The low levels of Li₂H₁₂¹⁷⁺ as a bicapped hexagonal antiprism

Nuclei 1–6 (charge 1) are at height z = 0.48, 0.8 from the z axis, at azimuths 0°, 60°, …, 300°; nuclei 7–12 (charge 1) are at height z = −0.48, 0.8 from the z axis, at azimuths 30°, 90°, …, 330°; nucleus 13 (charge 3) is at (0,0,0.96); nucleus 14 (charge 3) is at (0,0,−0.96). They are held fixed. An electron in ℝ³, at distances r₁, …, r₁₄ from them, has H = −½Δ − 1/r₁ − … − 1/r₁₂ − 3/r₁₃ − 3/r₁₄ in atomic units. Which levels lie below −10.125, and in what order?

Bounds are rounded outwards (lower ones down, upper ones up). Gaps come from the printed bounds.

The point group D₆d makes the sites within {1–12} and {13,14} equivalent. Its 9 symmetry sectors are named here by a function that belongs to each, about the centroid, (s) being the invariant one and φ the azimuth; (x,y), (xy), (xz), (xyz) and (cos 3φ) are 2-fold. The second level of (s) is called 2(s). One s orbital on each of the 14 sites spans 2×(s), (x,y), 2×(z), (xy), (xz), (xyz) and (cos 3φ), and the 42 p orbitals span 3×(s), 4×(x,y), 3×(z), 3×(xy), 4×(xz), 3×(xyz), 3×(cos 3φ), (sin 6φ) and (z sin 6φ).

The table gives the distances Rᵢⱼ and, from their unrounded values, the potential of the other charges Zⱼ and ⟨H⟩ (rounded up) in each nucleus's own 1s orbital.
site | to 1–12 | to 13,14 | Σ Zⱼ/Rᵢⱼ | 1s energy
1 | 0.8 (×2), 1.05 (×2), 1.39 (×2), 1.48 (×2), 1.6, 1.82 (×2) | 0.933, 1.65 | 14.0 | −11.3
13 | 0.933 (×6), 1.65 (×6) | 1.92 | 11.6 | −16.0

By Birman–Schwinger, the levels below −(4.5)²/2 are as many as the eigenvalues above 4.5 of Σ ZᵢPᵢₙ/n, where Zᵢ is site i's charge and Pᵢₙ projects on its shell n of Sturmians (hydrogen orbitals with exponent 4.5) in the inner product of −½Δ + 10.125. Past shell N, replacing 1/n by 0 can only lower that count, and by 1/(N+1) only raise it. The larger count is finite once 18/(N+1) < 4.5, from N = 4 on. Interval arithmetic gives these numbers of levels in each sector, and of states in all:
N | (s) | (x,y) | (z) | (xy) | (xz) | others | states | time
2 | ≥0 | ≥0 | ≥0 | ≥0 | ≥0 | ≥0 | ≥0 | 20 ms
3 | ≥1 | ≥0 | ≥0 | ≥0 | ≥0 | ≥0 | ≥1 | 20 ms
4 | 1–4 | 1–2 | 1–3 | 0–1 | 0–1 | 0–1 | 4–17 | 0.1 s
6 | 3 | 1 | 1–2 | 1 | 1 | 0 | 10–11 | 0.2 s
8 | 3 | 1 | 2 | 1 | 1 | 0 | 11 | 0.6 s
So exactly 11 states, not counting spin, lie below −10.125.

Moving the exponent from 4.5 until a count changes encloses each level E.
level | N=4 (0.3 s) | N=8 (0.6 s) | N=13 (8.5 s) | functions | last gap/(−E)
1(s) | [−19.4, −14.8] | [−17.38, −17.12] | [−17.293, −17.234] | 575 | 0.3%
2(s) | [−15.9, −8.5] | [−13.94, −13.28] | [−13.76, −13.61] | 575 | 1%
3(s) | [−11.8, −7.3] | [−10.802, −10.727] | [−10.7878, −10.7802] | 575 | 0.07%
1(x,y) | [−14.4, −10.7] | [−13.765, −13.720] | [−13.7555, −13.7482] | 957 | 0.05%
1(z) | [−19.3, −12.1] | [−16.60, −16.09] | [−16.44, −16.32] | 575 | 0.7%
2(z) | [−13.6, −5.0] | [−11.0, −10.2] | [−10.78, −10.63] | 575 | 1%
1(xy) | [−11.9, −6.7] | [−10.843, −10.766] | [−10.8289, −10.8208] | 951 | 0.07%
1(xz) | [−13.0, −7.1] | [−11.811, −11.714] | [−11.793, −11.780] | 957 | 0.1%
Of 24 pairs of levels in different sectors, these columns order 6, 20 and 23. N = 13 proves 1(s) < 1(z) < (2(s), 1(x,y), overlapping) < 1(xz) < 1(xy) < 3(s) < 2(z).

The first excitation, to 1(z), costs between 0.794 and 0.973.

With all lengths times 0.5, N = 13 gives 1(s) in [−30.575, −30.558], 1(z) in [−25.685, −25.641], 1(x,y) in [−21.8949, −21.8895], 2(s) in [−17.886, −17.832], 1(xz) in [−16.0183, −16.0113], 1(xy) in [−14.6934, −14.6889], 3(s) in [−15.7305, −15.7220] and 2(z) in [−12.815, −12.796]. So on the way 1(xy) crosses 3(s).